LiH₃⁵⁺ as a long rectangle, lowest π state: a lower bound from the local energy, built term by term

An electron moves around these fixed nuclei, with positions (x, y, z) in bohr:
  1: charge 3 at (0.32, 0.16, 0)
  2: charge 1 at (0.32, −2.24, 0)
  3: charge 1 at (−4.48, 0.16, 0)
  4: charge 1 at (−4.48, −2.24, 0)
E is the lowest level that is odd in z. In atomic units, without the constant repulsion between the nuclei, H = −∇²/2 + V, where V is the sum over the nuclei of −(charge)/(distance from the nucleus). The lowest such state is χ = z times a positive function, as it has no nodes beyond those that its symmetry forces. Since ∇²χ = 0, ∇²(χf) = χΔf, where Δf = ∇²f + 2∇χ·∇f/χ.
A variational calculation with many Gaussians gives E ≈ −1.9011 (computed). The task is to prove a lower bound without a basis set.

Terms that are alike share a coefficient, and are written as sums:
  Σ is over all the nuclei
  Σ_A is over nucleus 1
  Σ_B is over nucleus 2
  Σ_C is over nucleus 3
  Σ_D is over nucleus 4
  Σ_K is over the pair (1, 2), 2.4 apart
  Σ_L is over the pair (3, 4), 2.4 apart
  Σ_M is over the pair (1, 3), 4.8 apart
  Σ_O is over the pair (1, 4), 5.4 apart
  Σ_P is over the pair (2, 3), 5.4 apart
Inside a sum, a is the electron's distance from the first nucleus and b from the second. So |∇a| = 1 and Δa = 4/a, and c = ∇a·∇b is the cosine of the angle between the directions to the two nuclei. Also r² = x² + y² + z².

The local energy of φ = χ exp(−S) is
  W = Hφ/φ = V + ΔS/2 − |∇S|²/2.
For any state ψ of this symmetry, integration by parts gives ⟨ψ|H − W|ψ⟩ = ∫|∇ψ − ψ∇φ/φ|²/2 ≥ 0, so E ≥ inf W (Barta's inequality). Here S must be finite inside the region. It may have cusps, but no kink across a surface, which would add a delta function to W. W is concave in the coefficients of S, so optimizing them is a convex problem with one constraint for each configuration, and only a few constraints are active. Adding a multiple of f to S changes W at the rate Δf/2 − ∇S·∇f. It can raise the best bound by at most its coefficient times the sum of these rates, weighted by the active constraints' Lagrange multipliers. Limits are for ε → 0⁺. Where W diverges, the constraint is that its leading coefficient is not negative, and the rates are those of that coefficient. The rates use the printed coefficients. Multipliers and optimized values are only computed. The multipliers add up to 1, apart from those where W diverges, and negligible ones are left out. “Proved” means that W ≥ the bound was verified for all configurations by interval arithmetic on boxes, with 1/r as a coordinate far away, and with each pole bounded through its coefficient. Proved bounds are rounded down, and the gaps and their percentages come from the bounds and E as printed.

Start with S = α Σ_A(a) + β Σ_B(a) + γ Σ_C(a) + δ Σ_D(a), a product of orbitals on all the nuclei. W's poles at the nuclei must not be negative, so α ≥ 3/2, β ≥ 1/2, γ ≥ 1/2 and δ ≥ 1/2. But far away all the ∇a are parallel, so |∇S|² tends to at least 9, and the best bound is only −9/2. S needs each cusp only near its own nucleus.

Each new term comes from a scan of simple ones, with additive constants sized from the variational calculation. Every candidate in turn is added, with all the coefficients roughly optimized, and one is picked by how close its bound comes to the computed E, with a penalty for a long formula. The other candidates shown are sampled afterwards, favouring those that gain, but leaving out any that beat it or nearly tie. Pairs of the candidates shown are tried too, though some may be skipped. A pair is kept only if it looks clearly better than those tried that include the term picked and have no tiny coefficient. The search also tries dropping a term that it added earlier, or changing any additive constant in it. These tries are reported only when they are adopted.

Round 1. About 450 candidates are tried for a term ηf, including these:
  f = ln(5 Σ_A(exp(−3a)) + Σ_B(exp(−3a)) + Σ_C(exp(−3a)) + Σ_D(exp(−3a))).
  f = Σ_O(ln(5 + (a − b)²)), Δf = Σ_O(8(a − b)/(a(5 + (a − b)²)) − 8(a − b)/(b(5 + (a − b)²)) + 4(1 − c)/(5 + (a − b)²) + 8(a − b)²(c − 1)/(5 + (a − b)²)²).
  f = ln(Σ_A(exp(−0.8a)) + 0.5 Σ_B(exp(−0.8a)) + Σ_C(exp(−0.8a)) + Σ_D(exp(−0.8a))).
  f = Σ_M(1/(a + b)), Δf = Σ_M(−4/(a(a + b)²) − 4/(b(a + b)²) + 4(1 + c)/(a + b)³).
  f = Σ_O(ln(2 + (a − b)²)), Δf = Σ_O(8(a − b)/(a(2 + (a − b)²)) − 8(a − b)/(b(2 + (a − b)²)) + 4(1 − c)/(2 + (a − b)²) + 8(a − b)²(c − 1)/(2 + (a − b)²)²).
With all the coefficients optimized again:
  f | best η | bound
  ln(5 Σ_A(exp(−3a)) + Σ_B(exp(−3a)) + Σ_C(exp(−3a)) + Σ_D(exp(−3a))) | −0.23 | −2.26
  Σ_O(ln(5 + (a − b)²)) | −0.99 | −3.07
  ln(Σ_A(exp(−0.8a)) + 0.5 Σ_B(exp(−0.8a)) + Σ_C(exp(−0.8a)) + Σ_D(exp(−0.8a))) | −0.81 | −1.94
  Σ_M(1/(a + b)) | −4.5 | −3.82
  Σ_O(ln(2 + (a − b)²)) | −0.66 | −3.38
Keep ln(Σ_A(exp(−0.8a)) + 0.5 Σ_B(exp(−0.8a)) + Σ_C(exp(−0.8a)) + Σ_D(exp(−0.8a))), so that S = α Σ_A(a) + β Σ_B(a) + γ Σ_C(a) + δ Σ_D(a) + η ln(Σ_A(exp(−0.8a)) + 0.5 Σ_B(exp(−0.8a)) + Σ_C(exp(−0.8a)) + Σ_D(exp(−0.8a))).
With η = −0.81, δ = 0.07, γ = −0.02, β = 0.05 and α = 0.955, E ≥ −1.944 is proved, which leaves a gap of 0.043 to the computed E.
At the optimum, the active constraints are:
  (1) (0.27, −0.11, 1.25), 1.3 from nucleus 1: multiplier 0.87
  (2) (0.5, 1, 0), 0.86 from nucleus 1: multiplier 0.07
  (3) (−5.4, −0.4, 0), 1.1 from nucleus 3: multiplier 0.06

Round 2. About 450 candidates are tried for a term ζf, including these:
  f = Σ_P(ln(a + b)), Δf = Σ_P(4/(a(a + b)) + 4/(b(a + b)) − 2(1 + c)/(a + b)²).
  f = Σ_C(√(5 + a²)), Δf = Σ_C(5/√(5 + a²) − a²/((5 + a²)√(5 + a²))).
  f = ln(Σ(1/(3 + a))), for which, with m for the sum, ∇m = Σ((−1/(3 + a)²)∇a), Δm = Σ(2/(3 + a)³ − 4/(a(3 + a)²)) and Δf = Δm/m − |∇m|²/m².
  f = ln(Σ_A(exp(−1.2a)) + Σ_B(exp(−1.2a)) + Σ_C(exp(−1.2a)) + 30 Σ_D(exp(−1.2a))).
  f = x/√(2 + r²), Δf = 3r²x/((2 + r²)²√(2 + r²)) − 7x/((2 + r²)√(2 + r²)).
  f = ln(Σ_A(exp(−1.2a)) + Σ_B(exp(−1.2a)) + Σ_C(exp(−1.2a)) + 10 Σ_D(exp(−1.2a))).
One more from the sample is left out, because its weighted sum of rates is unreliable.
With all the coefficients optimized again:
  f | rates at (1), (2), (3) | weighted sum | best ζ | bound
  Σ_P(ln(a + b)) | 0.0011, −0.17, −0.10 | −0.017 | −0.32 | −1.939
  Σ_C(√(5 + a²)) | 0.0033, −0.23, 0.41 | 0.011 | no gain (meaning under about 1% of what is left to gain)
  ln(Σ(1/(3 + a))) | 0.013, 0.021, −0.0011 | 0.013 | 0.96 | −1.932
  ln(Σ_A(exp(−1.2a)) + Σ_B(exp(−1.2a)) + Σ_C(exp(−1.2a)) + 30 Σ_D(exp(−1.2a))) | 0.19, −0.53, −0.31 | 0.11 | 0.084 | −1.935
  x/√(2 + r²) | −0.049, −0.31, 0.082 | −0.059 | −0.10 | −1.940
  ln(Σ_A(exp(−1.2a)) + Σ_B(exp(−1.2a)) + Σ_C(exp(−1.2a)) + 10 Σ_D(exp(−1.2a))) | 0.13, −0.61, −0.19 | 0.059 | 0.23 | −1.935
Keep ln(Σ(1/(3 + a))), so that S = α Σ_A(a) + β Σ_B(a) + γ Σ_C(a) + δ Σ_D(a) + η ln(Σ_A(exp(−0.8a)) + 0.5 Σ_B(exp(−0.8a)) + Σ_C(exp(−0.8a)) + Σ_D(exp(−0.8a))) + ζ ln(Σ(1/(3 + a))).
With ζ = 0.9, η = −0.94, δ = 0.09, γ = −0.002, β = 0.08 and α = 0.956, E ≥ −1.934 is proved, which leaves a gap of 0.033.
At the optimum, the active constraints are:
  (1) (0.03, −0.17, 1.54), 1.6 from nucleus 1: multiplier 0.88
  (2) (0.54, 0.43, 0), 0.35 from nucleus 1: multiplier 0.06
  (3) (1.4, −0.3, 0), 1.2 from nucleus 1: multiplier 0.03
  (4) (−0.3, 1.4, 0), 1.4 from nucleus 1: multiplier 0.03
  (5) (0.32 + ε, −2.24, 0), on nucleus 2: εW → 2β − 1.17η − 0.29ζ − 1 (to three digits), multiplier 0.051

Round 3. About 440 candidates are tried for a term κf, including these:
  f = ln(Σ_A(exp(−1.2a)) + Σ_B(exp(−1.2a)) + 10 Σ_C(exp(−1.2a)) + Σ_D(exp(−1.2a))).
  f = Σ_P(ln(2 + (a − b)²)), Δf = Σ_P(8(a − b)/(a(2 + (a − b)²)) − 8(a − b)/(b(2 + (a − b)²)) + 4(1 − c)/(2 + (a − b)²) + 8(a − b)²(c − 1)/(2 + (a − b)²)²).
  f = ln(Σ_A(exp(−0.8a)) + 30 Σ_B(exp(−0.8a)) + Σ_C(exp(−0.8a)) + Σ_D(exp(−0.8a))).
  f = Σ_L(ln(0.5 + (a − b)²)), Δf = Σ_L(8(a − b)/(a(0.5 + (a − b)²)) − 8(a − b)/(b(0.5 + (a − b)²)) + 4(1 − c)/(0.5 + (a − b)²) + 8(a − b)²(c − 1)/(0.5 + (a − b)²)²).
  f = 1/(2 + r²), Δf = 8r²/(2 + r²)³ − 10/(2 + r²)².
  f = Σ_O((a − b)²), Δf = Σ_O(20 − 8a/b − 8b/a − 4c).
  f = xy/(0.5 + r²)², Δf = 24r²xy/(0.5 + r²)⁴ − 36xy/(0.5 + r²)³.
With all the coefficients optimized again:
  f | rates at (1), (2), (3), (4), (5) | weighted sum | best κ | bound
  ln(Σ_A(exp(−1.2a)) + Σ_B(exp(−1.2a)) + 10 Σ_C(exp(−1.2a)) + Σ_D(exp(−1.2a))) | 0.47, −4.3, −0.020, 0.34, −2.2 | 0.053 | 0.16 | −1.925
  Σ_P(ln(2 + (a − b)²)) | −0.033, −0.15, −0.87, 1.4, −0.70 | −0.058 | −0.031 | −1.931
  ln(Σ_A(exp(−0.8a)) + 30 Σ_B(exp(−0.8a)) + Σ_C(exp(−0.8a)) + Σ_D(exp(−0.8a))) | 0.075, −0.13, −0.36, 0.71, −1.6 | −0.013 | no gain
  Σ_L(ln(0.5 + (a − b)²)) | 0.23, −0.65, 0.40, −1.0, 0 | 0.15 | 0.028 | −1.930
  1/(2 + r²) | 0.098, −0.32, 0.091, 0.098, 0 | 0.073 | 0.080 | −1.927
  Σ_O((a − b)²) | 4.8, −56, −11, 1.4, 0 | 0.58 | no gain
  xy/(0.5 + r²)² | −0.0033, −3.1, 0.14, 0.18, 0 | −0.18 | no gain
Keep ln(Σ_A(exp(−1.2a)) + Σ_B(exp(−1.2a)) + 10 Σ_C(exp(−1.2a)) + Σ_D(exp(−1.2a))), so that S = α Σ_A(a) + β Σ_B(a) + γ Σ_C(a) + δ Σ_D(a) + η ln(Σ_A(exp(−0.8a)) + 0.5 Σ_B(exp(−0.8a)) + Σ_C(exp(−0.8a)) + Σ_D(exp(−0.8a))) + ζ ln(Σ(1/(3 + a))) + κ ln(Σ_A(exp(−1.2a)) + Σ_B(exp(−1.2a)) + 10 Σ_C(exp(−1.2a)) + Σ_D(exp(−1.2a))).
With κ = 0.16, ζ = 0.9, η = −1.24, δ = 0.05, γ = 0.03, β = 0.085 and α = 0.912, E ≥ −1.926 is proved, which leaves a gap of 0.025.
At the optimum, the active constraints are:
  (1) (0.24, −0.46, 1.52), 1.6 from nucleus 1: multiplier 0.77
  (2) (−1.2, 1.3, 0), 1.9 from nucleus 1: multiplier 0.12
  (3) (0.6, 0.4, 0), 0.37 from nucleus 1: multiplier 0.09
  (4) (−5.4, −0.6, 0), 1.2 from nucleus 3: multiplier 0.02
  (5) (0.32 + ε, −2.24, 0), on nucleus 2: εW → 2β − 1.17η − 0.29ζ − 2.23κ − 1 (to three digits), multiplier 0.0091

Round 4. About 440 candidates are tried for a term νf, including these:
  f = ln(Σ(a)), for which, with m for the sum, ∇m = Σ((1)∇a), Δm = Σ(4/a) and Δf = Δm/m − |∇m|²/m².
  f = Σ_B(ln(0.5 + a²)), Δf = Σ_B(10/(0.5 + a²) − 4a²/(0.5 + a²)²).
  f = √(0.5 + r²), Δf = 5/√(0.5 + r²) − r²/((0.5 + r²)√(0.5 + r²)).
  f = y/(0.5 + r²), Δf = 8r²y/(0.5 + r²)³ − 14y/(0.5 + r²)².
  f = Σ_K(1/(a² + b²)), Δf = Σ_K(−20/(a² + b²)² + 8a²/(a² + b²)³ + 8b²/(a² + b²)³ + 16abc/(a² + b²)³).
With all the coefficients optimized again:
  f | rates at (1), (2), (3), (4), (5) | weighted sum | best ν | bound
  ln(Σ(a)) | −0.031, 0.0019, 0.051, −0.10, 0.16 | −0.020 | −0.29 | −1.9201
  Σ_B(ln(0.5 + a²)) | 0.0060, −0.51, −0.45, −0.37, 0 | −0.10 | −0.060 | −1.9214
  √(0.5 + r²) | −0.20, −0.32, 1.1, −1.1, 0 | −0.12 | −0.059 | −1.9184
  y/(0.5 + r²) | 0.066, −0.12, −2.1, −0.0068, 0 | −0.15 | −0.0041 | −1.9243
  Σ_K(1/(a² + b²)) | 0.049, 0.039, 0.050, 0.0065, 0 | 0.047 | 0.049 | −1.9226
Keep √(0.5 + r²), so that S = α Σ_A(a) + β Σ_B(a) + γ Σ_C(a) + δ Σ_D(a) + η ln(Σ_A(exp(−0.8a)) + 0.5 Σ_B(exp(−0.8a)) + Σ_C(exp(−0.8a)) + Σ_D(exp(−0.8a))) + ζ ln(Σ(1/(3 + a))) + κ ln(Σ_A(exp(−1.2a)) + Σ_B(exp(−1.2a)) + 10 Σ_C(exp(−1.2a)) + Σ_D(exp(−1.2a))) + ν√(0.5 + r²).
With ν = −0.06, κ = 0.2, ζ = 1.3, η = −1.35, δ = 0.02, γ = 0.086, β = 0.12 and α = 0.944, E ≥ −1.9188 is proved, which leaves a gap of 0.018.
At the optimum, the active constraints are:
  (1) (0.3, −0.4, 1.6), 1.7 from nucleus 1: multiplier 0.652
  (2) (−1.1, 0.9, 1.5), 2.2 from nucleus 1: multiplier 0.15
  (3) (0.81, 0.44, 0), 0.56 from nucleus 1: multiplier 0.11
  (4) (−0.3, −0.1, 0), 0.67 from nucleus 1: multiplier 0.08
  (5) (−5.5, −0.7, 0), 1.3 from nucleus 3: multiplier 0.008
  (6) (0.32 + ε, −2.24, 0), on nucleus 2: εW → 2β − 1.17η − 0.29ζ − 2.23κ − 1 (to three digits), multiplier 0.025

Round 5. About 440 candidates are tried for a term τf, including these:
  f = 1/(5 + r²), Δf = 8r²/(5 + r²)³ − 10/(5 + r²)².
  f = Σ_O(a/(a + b)), Δf = Σ_O(4/(a(a + b)) − 2(3 + c)/(a + b)² − 4a/(b(a + b)²) + 4a(1 + c)/(a + b)³).
  f = ln(30 Σ_A(exp(−1.2a)) + Σ_B(exp(−1.2a)) + Σ_C(exp(−1.2a)) + Σ_D(exp(−1.2a))).
  f = ln(Σ_A(exp(−3a)) + 0.03 Σ_B(exp(−3a)) + Σ_C(exp(−3a)) + Σ_D(exp(−3a))).
  f = ln(Σ(1/(5 + a)⁴)), for which, with m for the sum, ∇m = Σ((−4/(5 + a)⁵)∇a), Δm = Σ(20/(5 + a)⁶ − 16/(a(5 + a)⁵)) and Δf = Δm/m − |∇m|²/m².
  f = Σ_B(ln(0.5 + a²)).
  f = ln(Σ_A(exp(−1.2a)) + Σ_B(exp(−1.2a)) + Σ_C(exp(−1.2a)) + 10 Σ_D(exp(−1.2a))).
With all the coefficients optimized again:
  f | rates at (1), (2), (3), (4), (5), (6) | weighted sum | best τ | bound
  1/(5 + r²) | 0.026, 0.037, −0.040, −0.16, 0.011, 0 | 0.0054 | 0.20 | −1.9176
  Σ_O(a/(a + b)) | −0.0483, −0.0772, 0.245, 0.221, −0.0547, 0 | 0.0011 | no gain
  ln(30 Σ_A(exp(−1.2a)) + Σ_B(exp(−1.2a)) + Σ_C(exp(−1.2a)) + Σ_D(exp(−1.2a))) | 0.42, 0.74, −2.3, −1.9, 0.069, −0.89 | −0.042 | −0.21 | −1.9155
  ln(Σ_A(exp(−3a)) + 0.03 Σ_B(exp(−3a)) + Σ_C(exp(−3a)) + Σ_D(exp(−3a))) | 1.06, 1.89, −5.68, −4.83, 0.430, −5.85 | −0.18 | −0.033 | −1.9166
  ln(Σ(1/(5 + a)⁴)) | 0.195, 0.242, −0.790, −0.748, −0.00628, −1.20 | −0.013 | −0.079 | −1.9180
  Σ_B(ln(0.5 + a²)) | −0.076, −0.47, −0.37, 0.62, −0.37, 0 | −0.11 | −0.030 | −1.9172
  ln(Σ_A(exp(−1.2a)) + Σ_B(exp(−1.2a)) + Σ_C(exp(−1.2a)) + 10 Σ_D(exp(−1.2a))) | 0.50, 0.71, −2.0, −1.5, −0.19, −2.2 | 0.036 | 0.13 | −1.9139
Keep ln(Σ_A(exp(−1.2a)) + Σ_B(exp(−1.2a)) + Σ_C(exp(−1.2a)) + 10 Σ_D(exp(−1.2a))), so that S = α Σ_A(a) + β Σ_B(a) + γ Σ_C(a) + δ Σ_D(a) + η ln(Σ_A(exp(−0.8a)) + 0.5 Σ_B(exp(−0.8a)) + Σ_C(exp(−0.8a)) + Σ_D(exp(−0.8a))) + ζ ln(Σ(1/(3 + a))) + κ ln(Σ_A(exp(−1.2a)) + Σ_B(exp(−1.2a)) + 10 Σ_C(exp(−1.2a)) + Σ_D(exp(−1.2a))) + ν√(0.5 + r²) + τ ln(Σ_A(exp(−1.2a)) + Σ_B(exp(−1.2a)) + Σ_C(exp(−1.2a)) + 10 Σ_D(exp(−1.2a))).
With τ = 0.13, ν = −0.05, κ = 0.18, ζ = 1.38, η = −1.61, δ = 0.066, γ = 0.035, β = 0.1002 and α = 0.8892, E ≥ −1.9143 is proved, which leaves a gap of 0.013.

In all, S = 0.8892 Σ_A(a) + 0.1002 Σ_B(a) + 0.035 Σ_C(a) + 0.066 Σ_D(a) − 1.61 ln(Σ_A(exp(−0.8a)) + 0.5 Σ_B(exp(−0.8a)) + Σ_C(exp(−0.8a)) + Σ_D(exp(−0.8a))) + 1.38 ln(Σ(1/(3 + a))) + 0.18 ln(Σ_A(exp(−1.2a)) + Σ_B(exp(−1.2a)) + 10 Σ_C(exp(−1.2a)) + Σ_D(exp(−1.2a))) − 0.05√(0.5 + r²) + 0.13 ln(Σ_A(exp(−1.2a)) + Σ_B(exp(−1.2a)) + Σ_C(exp(−1.2a)) + 10 Σ_D(exp(−1.2a)))
gives E ≥ −1.9143. The gap is 0.69% of the binding energy, −E.